When do the charges 3 and −4 bind the state (1,1,0)?

An electron in ℝ³ has H = −½Δ − 3/r_A + 4/r_B in atomic units, with A and B fixed R apart. In ξ = (r_A+r_B)/R and η = (r_B−r_A)/R, that state has axial angular momentum m = 0, one node in ξ and one node in η. We enclose the critical distance R* beyond which its energy E is negative.

Bounds are rounded outwards (lower ones down, upper ones up). Gaps and percentages come from the printed bounds, and the last table's shares are rounded down.

Far apart it is A's n = 3 parabolic state with n₁ = 1 and n₂ = 1, and E ≈ −1/2 + 4/R, whose first two terms cancel at R = 8. By scaling, a level once bound stays so as R grows. At zero energy, 2r_Ar_B·H splits into X = −∂(ξ²−1)∂ + Rξ and Y = −∂(1−η²)∂ − 7Rη. The state is bound exactly when X's second eigenvalue α and Y's second β have α + β < 0.
Put κ² = 2R and x = κ(ξ−1). Expand in Laguerre functions, f = e^(−x/2) Σ cₖLₖ(x). X is the diagonal κ(2k+1) + κ²/2 + ¼, plus D†D with D = x d/dx + ½. D†D is a sum of squares, Σ ¼[k·cₖ₋₁ − (k+1)cₖ₊₁]². On series Σ (2l+1)uₗPₗ(η) of Legendre polynomials, Y has the form Σ [(2l+1)(l²+l−7R)uₗ² + 7R(l+1)(uₗ−uₗ₊₁)²]. Dropping squares lowers every eigenvalue, setting coefficients to zero raises it, and the negative pivots of Gaussian elimination count a form's negative eigenvalues. Forms are shown rounded, but their pivots come from the exact ones.

Take κ = 3.6, so R = 6.48, and drop the squares that reach k ≥ 4 or l ≥ 9. X − 18.5 leaves a tail ≥ 20.6 and
−8.17c₀² − 0.97c₁² + 6.23c₂² + 13.43c₃² + 0.25c₁² + 0.25(c₀ − 2c₂)² + 0.25(2c₁ − 3c₃)²,
with the pivots −7.92 (c₀), 0.280 (c₁), 7.26 (c₂), 7.64 (c₃), so α ≥ 18.5. Y + 18.5 leaves a tail ≥ 63.1 and this matrix:
l | diagonal | to l+1 | pivot
0 | 18.5 | −45.36 | 18.5
1 | 61.5 | −90.72 | −49.7
2 | 122.5 | −136.1 | 288
3 | 213.5 | −181.4 | 149
4 | 346.5 | −226.8 | 126
5 | 533.5 | −272.2 | 125
6 | 786.5 | −317.5 | 193
7 | 1118 | −362.9 | 596
8 | 1130 | – | 909
With one negative pivot, β ≥ −18.5, so R* ≥ 6.48.

Take κ = 3.7, so R = 6.845, and zero the coefficients with k ≥ 4 or l ≥ 9. X − 20 leaves the form
−9.205c₀² − 1.805c₁² + 5.595c₂² + 13.00c₃² + 0.25c₁² + 0.25(c₀ − 2c₂)² + 0.25(2c₁ − 3c₃)² + 0.25(3c₂)² + 0.25(4c₃)²,
with the pivots −8.96 (c₀), −0.555 (c₁), 8.87 (c₂), 23.3 (c₃), so α < 20. Y + 20 leaves this matrix:
l | diagonal | to l+1 | pivot
0 | 20 | −47.92 | 20.0
1 | 66 | −95.83 | −48.8
2 | 130 | −143.7 | 318
3 | 224 | −191.7 | 159
4 | 360 | −239.6 | 129
5 | 550 | −287.5 | 105
6 | 806 | −335.4 | 21.1
7 | 1140 | −383.3 | −4185
8 | 1564 | – | 1599
With 2 negative pivots, β < −20, so R* < 6.845.

With R tuned, longer cuts close in on R*:
Laguerre terms | Legendre terms | R* ≥ | R* < | gap/R* | time
3 | 3 | 3.38 | none | – | 20 ms
3 | 5 | 5.08 | 8.20 | 47% | 10 ms
3 | 7 | 6.15 | 6.67 | 7.9% | 20 ms
4 | 9 | 6.573 | 6.585 | 0.18% | 10 ms
6 | 9 | 6.5820 | 6.5838 | 0.027% | 20 ms
9 | 11 | 6.583497 | 6.583514 | 0.00026% | 20 ms
13 | 11 | 6.5835091 | 6.5835115 | 3.6×10⁻⁵% | 30 ms
The estimate 8 was 22% too large.

Past 6.58, separation at E < 0 encloses the energy:
R | E | share of −1/2, at least | large-R series
7.2 | [−0.0259, −0.0258] | 5.1% | 0.0556
8.6 | [−0.0814, −0.0813] | 16% | −0.0349
11 | [−0.158, −0.157] | 31% | −0.136
13 | [−0.205, −0.204] | 40% | −0.192
20 | [−0.303, −0.302] | 60% | −0.300
33 | [−0.380, −0.379] | 75% | −0.379